The first gap of a non-separable three-dimensional optical lattice, without searching the zone

An atom in the infinite continuum has H = −(∂x² + 0.75∂y² + ∂z²) + V, of period 2π in each coordinate, with

V = −0.4 C₁ − 0.5 C₂ − 0.5 C₃ + 0.2 C₄ − 0.5 C₅ − 0.5 C₆ − 0.8 C₇
C₁ = cos x
C₂ = cos y
C₃ = cos z
C₄ = cos 2x
C₅ = cos x cos y
C₆ = cos y cos z
C₇ = cos 2y cos z

All quantities are dimensionless, and Eₙ(k) is the nth Bloch level. Bound Δ = min E₂(k) − max E₁(k).

Bounds are rounded outwards (lower ones down, upper ones up). Percentages and bounds on Δ come from the printed numbers.

First compare with separable potentials. For factors in [−1, 1], a product falls short of 1 by at most the sum of their shortfalls, and is at most the mean of their squares. Both bounds are exact at the origin:

−1 + cos x + cos y ≤ C₅ ≤ 1/2 + (1/4) cos 2x + (1/4) cos 2y
−1 + cos y + cos z ≤ C₆ ≤ 1/2 + (1/4) cos 2y + (1/4) cos 2z
−1 + cos 2y + cos z ≤ C₇ ≤ 1/2 + (1/4) cos 4y + (1/4) cos 2z
V ≥ V₋ = −0.9 − 0.4 cos x + 0.075 cos 2x − 0.5 cos y − 0.25 cos 2y − 0.2 cos 4y − 0.5 cos z − 0.325 cos 2z
V ≤ V₊ = 1.8 − 0.9 cos x + 0.2 cos 2x − 1.5 cos y − 0.8 cos 2y − 1.8 cos z

Their bands are sums of one-dimensional bands, whose edges are periodic or antiperiodic levels. Leaving out the constants:

axis | V₋: band 1 starts above | V₋: band 2 starts above | V₊: band 1 ends below
x | −0.073 | 0.419 | −0.249
y | −0.186 | 0.419 | −1.128
z | −0.152 | 0.490 | −0.915

So E₁ ≤ 1.8 − 0.249 − 1.128 − 0.915 = −0.492 and, exciting along x, E₂ ≥ −0.9 + 0.419 − 0.186 − 0.152 = −0.819. These bounds overlap, so they don't decide whether there is a gap.

Next put walls at x, y, z = ±π. Every Bloch state is allowed by free (Neumann) walls, and every state within hard (Dirichlet) walls obeys any Bloch condition. So at all k, E₂ is at least the second free level N₂, and E₁ at most the first hard level D₁. The box's states separate by parity. Term by term V ≥ −(0.4×1 + 0.5×1 + 0.5×1 + 0.2×1 + 0.5×1 + 0.5×1 + 0.8×1) = −3.4, and subdividing the cell proves V ≥ v = −3.01.

The factor cosⁿ(x/2) vanishes on the walls, and has ⟨−∂x²⟩ = n²/(8n − 4) and ⟨cos hx⟩ = n!²/[(n − h)!(n + h)!]. The product with n = 2, 4 and 2 has kinetic energy 1/3 + 3/7 + 1/3, and ⟨C₁⟩ = 2/3, ⟨C₂⟩ = 4/5, ⟨C₃⟩ = 2/3, ⟨C₄⟩ = 1/6, ⟨C₅⟩ = 8/15, ⟨C₆⟩ = 8/15 and ⟨C₇⟩ = 4/15. So D₁ ≤ −0.618.

N₂ is the least of the second all-even free level and the other parities' lowest ones.

In large bases of sines and cosines, Ritz's method and a Schur complement, with V ≥ −3.01 on the omitted functions, give:

walls | first function | its energy | lowest level | second level
free | 1 | 0 | [−0.776, −0.775] | [0.500, 0.501]
free | sin(z/2) | 0.5 | [0.190, 0.191] | –
free | sin(y/2) | 0.4375 | [0.294, 0.295] | –
free | sin(x/2) | 0.45 | [−0.05687, −0.05686] | –
free | sin(y/2) sin(z/2) | 0.8125 | [0.671, 0.672] | –
free | sin(x/2) sin(z/2) | 0.95 | [0.783, 0.784] | –
free | sin(x/2) sin(y/2) | 0.7625 | [0.677, 0.678] | –
free | sin(x/2) sin(y/2) sin(z/2) | 1.1375 | [1.059, 1.060] | –
hard | cos(x/2) cos(y/2) cos(z/2) | −0.2625 | [−0.68688, −0.68687] | –

So N₂ ≥ −0.05687, from the sin(x/2) level, D₁ ≤ −0.68687, and Δ ≥ 0.63000. Conversely, E₂ ≤ −0.05686 at k = (1/2, 0, 0) and E₁ ≥ −0.68688 at (1/2, 1/2, 1/2), so Δ ≤ 0.63002. Reflected in the walls, a box's states are Bloch states, and here the walls lose nothing within the precision. Smaller bases, with at least one function for each level, fall short of that upper bound on Δ as follows.

kinetic energy up to | free functions | N₂ ≥ | D₁ ≤ | Δ ≥ | relative shortfall | time
1 | 13 | −1.87 | −0.26 | −1.61 | 356% | 33 ms
2.5 | 36 | −0.49 | −0.48 | −0.01 | 102% | 75 ms
5 | 88 | −0.073 | −0.638 | 0.565 | 10% | 29 ms
10 | 213 | −0.0572 | −0.6854 | 0.6282 | 0.29% | 47 ms
20 | 548 | −0.05687 | −0.68686 | 0.62999 | 0.0048% | 71 ms

Moving one pair of walls to 0 and 2π gives N₂ ≥ −0.72 and D₁ ≤ −0.004 for x; N₂ ≥ −0.768 and D₁ ≤ 0.599 for y; N₂ ≥ −0.747 and D₁ ≤ 0.302 for z. Each of these fails to separate the bands.